An electron in a disc with a magnetic field: local-energy bounds

In effective atomic units, H = ½(−i∇ + A)² acts in the 2D continuum region r < 5, with ψ = 0 at r = 5. The vector potential A_φ = 0.125r describes a uniform field B = 0.25. States go as e^(imφ). Bound E, the lowest level with m = −3, from both sides. Levels are counted within that sector.

Bounds, including intermediate ones, are rounded outwards (lower ones down, upper ones up). Gaps and shortfalls come from the printed numbers.

Here ½(m/r + A_φ)² = 4.5/r² − 0.375 + 0.0078125r². Since −0.375 + 0.0078125r² ≥ −0.375, and the lowest level without it is at least 0.8141, E ≥ 0.4391.

Put r = 5x and write the radial function as r³ f(x). On 0 < x < 1,
  Hf = [−64x f″ − 448f′ − (1200x − 625x³)f]/(3200x).
The boundary condition is f(1) = 0. If f > 0 inside, E lies between the extremes of the local energy e = Hf/f (Barta). For e to stay finite, f needs f′(0) = 0 and f″(1) = −7f′(1).

For f = a₀ + a₁x + a₂x² + a₃x³ that means a₁ = 0, a₀ + a₁ + a₂ + a₃ = 0 and 7a₁ + 16a₂ + 27a₃ = 0, so f = 11 − 27x² + 16x³ = (1 − x)(11 + 11x − 16x²). Then e = (14448 − 13200x + 26075x² + 6875x³ − 10000x⁴)/(35200 + 35200x − 51200x²), which is least near x = 0.28 and greatest at x = 1, so 0.313 ≤ E ≤ 1.261.

Degree 5 allows:
  f = (1 − x)(6 + 6x − 14x² + x³ + 3x⁴) = 6 − 20x² + 15x³ + 2x⁴ − 3x⁵,
  f′ = −40x + 45x² + 8x³ − 15x⁴,
  f″ = −40 + 90x + 24x² − 60x³,
  3200x·Hf = 13280x − 25920x² + 22630x³ − 7440x⁴ − 14900x⁵ + 12975x⁶ + 1250x⁷ − 1875x⁸,
  e = (2656 − 2528x + 1998x² + 510x³ − 2470x⁴ + 125x⁵ + 375x⁶)/(3840 + 3840x − 8960x² + 640x³ + 1920x⁴).
Expand both polynomials in x^j(1 − x)^(6 − j):
j | numerator | denominator | ratio
0 | 2656 | 3840 | 0.692
1 | 13408 | 26880 | 0.499
2 | 29198 | 67840 | 0.430
3 | 36342 | 80000 | 0.454
4 | 25608 | 46080 | 0.556
5 | 8003 | 12160 | 0.658
6 | 666 | 1280 | 0.520
The denominators are positive, so f has no other zero and e is a weighted mean of the ratios. Rows 2 and 0 prove 0.430 ≤ E ≤ 0.692.

The next level in the sector is Δ ≈ 1.08 higher. Polynomials fitted to flatten e about a numerical solution's energy, checked exactly, give:
degree | lower | upper | gap/Δ | seconds
5 | 0.46 | 0.59 | 0.12 | 0.006
7 | 0.5240 | 0.5330 | 0.0083 | 0.01
9 | 0.52864 | 0.52897 | 3.1e-4 | 0.01
11 | 0.5288082 | 0.5288165 | 7.7e-6 | 0.02
14 | 0.528812357 | 0.528812380 | 2.1e-8 | 0.03

At E ≈ 0.52881 the eigenfunction's series begins 1 − 2.82x² + 3.44x⁴, and f/6 begins 1 − 3.33x² + 2.5x³ + 0.333x⁴ − 0.5x⁵. The printed f of degree 5 has ⟨r⟩ ≈ 3.339, against 3.302 for the eigenfunction (both uncertified). Its bounds are 0.24 Δ apart, while its mean energy is only 8.0e-4 Δ above E (from unrounded values). The comparison bound falls short of the best upper bound by 0.083 Δ (potential's minimum).

The sector's lowest level of H + gr² is concave in g, with slope ⟨r²⟩. Local-energy bounds put it above 0.540144 at g = 0.001, above 0.517446 at g = −0.001 and below 0.528813 at g = 0. The two chords give 11.331 ≤ ⟨r²⟩ ≤ 11.367.